Weighted Anderson clusters for a spin-½ Heisenberg strip with three sites, two squares and eight pentagons per cell

Each cell n ∈ ℤ has spins aₙ, bₙ and cₙ of length ½ (ħ = 1), and

H = Σₙ [−0.75 (aₙ·bₙ + bₙ·cₙ₊₁) + aₙ·cₙ + bₙ·bₙ₊₁ + cₙ·aₙ₊₁ + cₙ·aₙ₊₂].

Bound the ground-state energy per cell, e, by sharing each coupling among its copies in a finite cluster, equally and then optimally.

Gaps come from the printed, rounded bounds.

If the translates of K add up to H, then e is at least K's lowest level. All bounds are verified and rounded outwards. On the consecutive sites b₁, c₁, a₂, b₂, c₂, a₃ (written b₁…a₃), equal shares give

K = −(3/4) (a₂·b₂ + b₁·c₂) + a₂·c₂ + b₁·b₂ + (1/2) (c₁·a₂ + c₂·a₃) + c₁·a₃.

The sectors of K begin at −2.507 for total spin 0 (5 multiplets), −1.776 for 1 (9), −0.795 for 2 (5) and 0.625 for 3 (1). The lowest is a root of 512λ³ + 1344λ² − 168λ − 801. So e ≥ −2.507.

On c₁…c₃, equal shares give

K = −(3/8) (a₂·b₂ + a₃·b₃) − (3/4) b₂·c₃ + (1/2) (a₂·c₂ + a₃·c₃ + c₁·a₂ + c₂·a₃) + b₂·b₃ + c₁·a₃.

The sectors of K begin at −2.189 for total spin ½ (14 multiplets), −1.634 for 3/2 (14), −0.786 for 5/2 (6) and 0.625 for 7/2 (1). So e ≥ −2.189.

The lowest multiplet has ⟨a₂·b₂⟩ = 0.02 and ⟨a₃·b₃⟩ = 0.08; ⟨a₂·c₂⟩ = −0.62 and ⟨a₃·c₃⟩ = −0.25; ⟨c₁·a₂⟩ = −0.349 and ⟨c₂·a₃⟩ = −0.313. To first order, moving part of a positive coupling to a copy with a higher mean, or of a negative coupling to a copy with a lower mean, raises the level. Optimizing and rounding gives

K = −0.6 a₂·b₂ − 0.15 a₃·b₃ − 0.75 b₂·c₃ + 0.1 a₂·c₂ + 0.9 a₃·c₃ + b₂·b₃ + 0.1 c₁·a₂ + 0.9 c₂·a₃ + c₁·a₃.

The sectors of K begin at −2.0673 for total spin ½, −2.031 for 3/2, −1.183 for 5/2 and 0.625 for 7/2. So e ≥ −2.068. This cluster's −2.063 in the table below uses the shares before rounding.

Matrix-product states of bond dimension χ give e ≤ −1.291 (χ = 2), −1.484 (χ = 4), −1.606 (χ = 8), −1.632 (χ = 16), −1.643 (χ = 32) and −1.645 (χ = 48). For 12 of the 23 clusters tried, picked by their results, the table has the lower bound with equal shares, that level's total spin, and the bound with optimized shares. A gap is the distance to −1.645 as a fraction of |e| ≈ 1.645.

cluster | spins | states | equal shares | total spin | gap | optimized | gap | time
b₁…a₃ | 6 | 64 | −2.507 | 0 | 52% | −2.507 | 52% | 0.02 s
c₁…c₃ | 7 | 128 | −2.189 | ½ | 33% | −2.063 | 25% | 0.06 s
b₁…c₃ | 8 | 256 | −1.992 | 0 | 21% | −1.843 | 12% | 0.1 s
a₁…c₃ | 9 | 512 | −1.913 | ½ | 16% | −1.810 | 10% | 0.2 s
a₁…a₄ | 10 | 1024 | −1.835 | 1 | 12% | −1.786 | 8.6% | 0.3 s
b₁…b₄ | 10 | 1024 | −1.930 | 0 | 17% | −1.804 | 9.7% | 0.3 s
c₁…c₄ | 10 | 1024 | −1.859 | 0 | 13% | −1.790 | 8.8% | 0.3 s
b₁…c₄ | 11 | 2048 | −1.866 | ½ | 13% | −1.779 | 8.1% | 0.5 s
a₁…c₄ | 12 | 4096 | −1.81801 | 0 | 11% | −1.772 | 7.7% | 1 s
a₁…a₅ | 13 | 8192 | −1.831 | ½ | 11% | −1.744 | 6.0% | 1 s
b₁…c₅ | 14 | 16384 | −1.795 | 0 | 9.1% | −1.712 | 4.1% | 2 s
a₁…b₅ | 14 | 16384 | −1.775 | 1 | 7.9% | −1.717 | 4.4% | 3 s

So −1.712 ≤ e ≤ −1.645. The lower bound comes from the row b₁…c₅, by a separate certificate that is not printed. Optimized, a₁…c₄ already beats the −1.775 of 14 spins with equal shares. On b₁…c₄ optimizing gains 0.087. With the rest kept equal, reweighting aₙ·bₙ and bₙ·cₙ₊₁ alone recovers 19% of the unrounded gain; aₙ·cₙ, bₙ·bₙ₊₁, cₙ·aₙ₊₁ and cₙ·aₙ₊₂ alone, 72% (separate gains need not add up).

On b₁…c₅, the rounded shares below, listed from left to right, prove e ≥ −1.714. This cluster's −1.712 in the table above uses the shares before rounding. At the optimum, some state of the lowest level gives all copies of a term one mean. The means are uncertified.

term | copies' means at equal shares | new shares | common mean at the optimum | trial state
aₙ·bₙ | 0.09, 0.07, 0.04, 0.18 | −0.09, −0.31, −0.26, −0.09 | 0.078 | 0.060
bₙ·cₙ₊₁ | 0.09, 0.07, 0.02, 0.22 | −0.12, −0.3, −0.25, −0.08 | 0.077 | 0.060
aₙ·cₙ | −0.46, −0.27, −0.50, −0.31 | 0.11, 0.48, 0.17, 0.24 | −0.379 | −0.351
bₙ·bₙ₊₁ | −0.61, −0.31, −0.48, −0.45 | 0.16, 0.33, 0.33, 0.18 | −0.449 | −0.429
cₙ·aₙ₊₁ | −0.45, −0.36, −0.32, −0.37 | 0.01, 0.31, 0.45, 0.23 | −0.379 | −0.431
cₙ·aₙ₊₂ | −0.50, −0.32, −0.46 | 0.21, 0.29, 0.5 | −0.389 | −0.344

Periodic rings have the uncertified energies per cell −1.5359 for 3 cells (above [−1.712, −1.645]), −1.7567 for 4 (below) and −1.5989 for 5 (above).

With coupling J on aₙ·cₙ, bₙ·bₙ₊₁, cₙ·aₙ₊₁ and cₙ·aₙ₊₂, the cluster c₁…c₃ has these rounded best shares. The upper bounds use χ ≤ 16.

J | equal-share bound | shares of aₙ·bₙ | aₙ·cₙ | cₙ·aₙ₊₁ | e ≥ | e ≤
0.25 | −0.732 | −0.46, −0.29 | 0.02, 0.23 | 0.1, 0.15 | −0.703 | −0.575
0.5 | −1.193 | −0.5, −0.25 | 0.05, 0.45 | 0.1, 0.4 | −1.125 | −0.879
1.5 | −3.214 | −0.6, −0.15 | 0.1, 1.4 | 0.1, 1.4 | −3.044 | −2.411
2 | −4.250 | −0.6, −0.15 | 0, 2 | 0.1, 1.9 | −4.031 | −3.197